Ising model on the half-garnet lattice, with J₁, J₂ and J₄

The infinite half-garnet lattice has sites (3,0,−2), (2,1,0), (−2,3,0), (0,2,1), (1,0,2), (0,−2,3), repeated with periods (4,4,4), (4,−4,4) and (−4,4,4), with metric R² = x² + y² + z². Each site has a spin σ = ±1, and H = Σ J σᵢσⱼ, counting each pair once, with couplings labelled by symmetry class.

class | R² | example | pairs per site
1 | 6 | (2,1,0) to (0,2,1) | 2
2 | 20 | (2,1,0) to (−2,3,0) | 2
4 | 38 | (6,3,0) to (1,0,2) | 4

Bound the ground-state energy per site, E₀, for (J₁, J₂, J₄) = (3, 1, 2), (8, 4, −1), (4, −2, 1) and (4, 1, −3).

With spatial averages C = ⟨σᵢσⱼ⟩, the energy per site is E = 2J₁C₁ + 2J₂C₂ + 4J₄C₄. An inequality that holds in every state of a small cluster can be averaged over all the cluster's symmetry images. That makes it a linear constraint on these moments in any configuration, periodic or not. Below, a, b, c, … are the values on a cluster's sites, in order, and brackets give the classes of their pairs. Each step adds a constraint that the last optimum violates, and minimizes E again. The steps were picked from a wider search, with the final certificate known.

For (3, 1, 2), E = 6C₁ + 2C₂ + 8C₄. Term by term, E ≥ −16 at the moments (C₁, C₂, C₄) = (−1, −1, −1).
On the equilateral triangle a (3,0,−2), b (−2,3,0), c (0,−2,3) [all pairs in class 4], ⟨(a+b+c)²⟩ = 3 + 6C₄ ≥ 1, as the sum is odd, so L₁ = 1 + 3C₄ ≥ 0. It was −2 at the last optimum; now linear programming gives E ≥ −32/3 at (−1, −1, −1/3).
On the equilateral triangle a (2,1,0), b (0,2,1), c (1,0,2) [all pairs in class 1], (a+b+c)² ≥ 1 gives L₂ = 1 + 3C₁ ≥ 0. It was −2; now E ≥ −20/3 at (−1/3, −1, −1/3).
On (2,1,0), (6,3,0), (1,0,2) [ac in class 1; ab in 2; bc in 4], (a+b+c)² ≥ 1 gives L₃ = 1 + C₁ + C₂ + C₄ ≥ 0. It was −2/3; now E ≥ −16/3 at (−1/3, −1/3, −1/3).
The certificate is E + 16/3 = 2L₁ + (4/3)L₂ + 2L₃, in which no term is negative. From above, a search of periodic cells suggests σ = −1 only where x − z ≡ 2, 7, 13, 14 mod 16 (12-site cell). Per cell 16 of 24, 16 of 24 and 32 of 48 pairs are antiparallel, which matches the optimum, so E₀ = −16/3.
Relative to the ordering energy (a uniformly random configuration’s energy minus this one’s), 16/3, the gap went 200%, 100%, 25%, 0, and dropping one constraint reopens it to 75% (L₁), 50% (L₂) or 25% (L₃). For general couplings the multipliers are (4J₄ − 2J₂)/3 on L₁, (2J₁ − 2J₂)/3 on L₂ and 2J₂ on L₃. Varying J₂ alone, the proof holds for 0 ≤ J₂ ≤ 3. Below 0 the structure is beaten by σ = −1 only where x ≡ 1 mod 2 (6-site cell), with moments (−1/3, 1, −1/3).

For (8, 4, −1), E = 16C₁ + 8C₂ − 4C₄. With L₁ to L₃, E ≥ −52/3 at (−1/3, −1, 1).
On (2,1,0), (−2,3,0), (0,2,1) [ac, bc in 1; ab in 2], (a+b+c)² ≥ 1 gives L₄ = 1 + 2C₁ + C₂ ≥ 0. It was −2/3; now E ≥ −12 at (−1/3, −1/3, 1).
On the tetrahedron a (−1,−4,2), b (−4,−2,−3), c (−2,3,0), d (2,1,0) [cd in 2; ab, bc, da in 4], one of a = b, b = c, c ≠ d, d = a must fail. Their failure rates obey 3(1 − C₄)/2 + (1 + C₂)/2 ≥ 1, or L₅ = 2 + C₂ − 3C₄ ≥ 0. It was −4/3; now E ≥ −92/9 at (−1/3, −1/3, 5/9).
On a (3,0,−2), b (4,2,−1), c (2,1,0), d (−2,3,0), e (0,2,1), f (1,0,2), add these lines, whose means follow the arrows:
  ab + ac + bc + ce + cf + ef → 6C₁
  3af + be → 4C₂
  −2ad → −2C₄
  ae + bf − 2df → 0, in a further class 3, with R² = 22
Over 2⁶ states the least sum is −4, so L₆ = 2 + 3C₁ + 2C₂ − C₄ ≥ 0. It was −2/9; now E ≥ −28/3 at (−1/3, −1/3, 1/3).
The certificate is E + 28/3 = (4/3)L₂ + 4L₆. Take σ = −1 only where 2x + y + 2z ≡ 0, 3, 6, 7 mod 8 (12-site cell). Per cell 16 of 24, 16 of 24 and 16 of 48 pairs are antiparallel, which matches the optimum, so E₀ = −28/3.
Relative to the ordering energy, 28/3, the gap went 86%, 29%, 9.5%, 0, and dropping one constraint reopens it to 29% (L₂) or 9.5% (L₆). The simpler choice of σ = −1 only where x + y + z ≡ 3 mod 4 (6-site cell) has moments (0, −1, 0), so the certificate's nonzero term is L₂ = 1, and it lies (4/3)·1 = 4/3 above the lower bound.

For (4, −2, 1), E = 8C₁ − 4C₂ + 4C₄. With L₁ to L₆, E ≥ −8 at (−1/3, 1, −1/3).
The certificate is E + 8 = (4/3)L₁ + (8/3)L₂ + 4(1 − C₂). Take σ = −1 only where x ≡ 1 mod 2 (6-site cell). Per cell 8 of 12, 0 of 12 and 16 of 24 pairs are antiparallel, which matches the optimum, so E₀ = −8.
Relative to the ordering energy, 8, dropping one constraint reopens the gap to 33% (L₁) or 67% (L₂). For general couplings the multipliers are 4J₄/3 on L₁, 2J₁/3 on L₂ and −2J₂ on (1 − C₂). Varying J₂ alone, the proof holds for J₂ ≤ 0. Above 0 the structure is beaten by σ = −1 only where x − z ≡ 2, 7, 13, 14 mod 16 (12-site cell), with moments (−1/3, −1/3, −1/3).

For (4, 1, −3), E = 8C₁ + 2C₂ − 12C₄. With L₁ to L₆, E ≥ −38/3 at (−1/3, 1, 1).
On the tetrahedron a (1,0,2), b (−2,−5,0), c (−5,0,−2), d (0,2,1) [da in 1; ab, bc, cd in 4], one of a = b, b = c, c = d, d ≠ a must fail. Their failure rates obey 3(1 − C₄)/2 + (1 + C₁)/2 ≥ 1, or L₇ = 2 + C₁ − 3C₄ ≥ 0. It was −4/3; now E ≥ −88/9 at (−1/3, −2/9, 5/9).
On a (−1,4,−6), b (0,−2,−5), c (−2,−3,−4), d (2,−1,−4), e (−4,−2,−3), f (−3,−4,−2), g (−5,0,−2), k (3,0,−2), l (4,−6,−1), m (−4,2,−1), o (−2,−5,0), p (2,1,0), r (−2,3,0), s (0,2,1), t (−1,−4,2), u (1,0,2), v (0,−2,3), w (−6,−1,4), add:
  2(ce + cf + ef + ps + pu + su) + bd + dk + gm + mr + ot + tv → 18C₁
  be + co + fg + ku + pr + sv → 6C₂
  −(bg + bo + go + kr + kv + rv) − 2(ad + am + bp + ck + dl + er + fv + gs + lt + mw + ou + tw) − 3(cm + df + ds + et + mu + pt) → −48C₄
Over 2¹⁸ states the least sum is −32, so L₈ = 16 + 9C₁ + 3C₂ − 24C₄ ≥ 0. It was −1; now E ≥ −418/45 at (−1/3, −11/45, 23/45).
On a cluster of 18 sites, optimized weights (not listed), checked on all 2¹⁸ states, give L₉ = 31 + 45C₁ + 14C₂ − 30C₄ ≥ 0. It was −124/45; now E ≥ −1126/123 at (−1/3, 1/41, 67/123).
On the sites of L₈, add:
  5(ce + cf + ef + ps + pu + su) + 3(bd + dk + gm + mr + ot + tv) → 48C₁
  be + co + fg + ku + pr + sv → 6C₂
  −4(ad + am + bg + bo + dl + go + kr + kv + lt + mw + rv + tw) − 5(cm + df + ds + et + mu + pt) − 6(bp + ck + er + fv + gs + ou) → −114C₄
Over 2¹⁸ states the least sum is −76, so L₁₀ = 38 + 24C₁ + 3C₂ − 57C₄ ≥ 0. It was −40/41; now E ≥ −4006/443 at (−121/443, −77/443, 721/1329).
The certificate is E + 4006/443 = (146/1329)L₈ + (42/443)L₉ + (152/1329)L₁₀. Take σ = −1 only at (1,0,−6), (0,−2,−5), (−5,0,−2), (3,0,−2), (5,4,−2), (−2,−5,0), (−2,3,0), (6,3,0), (0,2,1), (0,−2,3), (0,6,3), (−2,−3,4), (4,6,5), (3,0,6), (2,1,8), with periods (8,0,−8), (0,8,−8), (8,8,8) (36-site cell). Per cell 48 of 72, 36 of 72 and 36 of 144 pairs are antiparallel, and the moments are (−1/3, 0, 1/2), so −4006/443 ≤ E₀ ≤ −26/3. The gap, (146/1329)·1 + (42/443)·1 + (152/1329)·(3/2) = 500/1329, comes from L₈ = 1, L₉ = 1 and L₁₀ = 3/2. The search did not close it.
Relative to the ordering energy, 26/3, the gap went 46%, 13%, 7.2%, 5.6%, 4.3%, and dropping one constraint widens it to 4.8% (L₈), 7.2% (L₉) or 5.6% (L₁₀). The simpler choice of σ = −1 only where z ≡ 0, 2 mod 5 (30-site cell) has moments (−1/3, 1/5, 7/15), so the certificate's nonzero terms are L₈ = 12/5, L₉ = 24/5 and L₁₀ = 4, and it lies (146/1329)·(12/5) + (42/443)·(24/5) + (152/1329)·4 = 7816/6645 above the lower bound.

The searches whose results were kept took 2 s.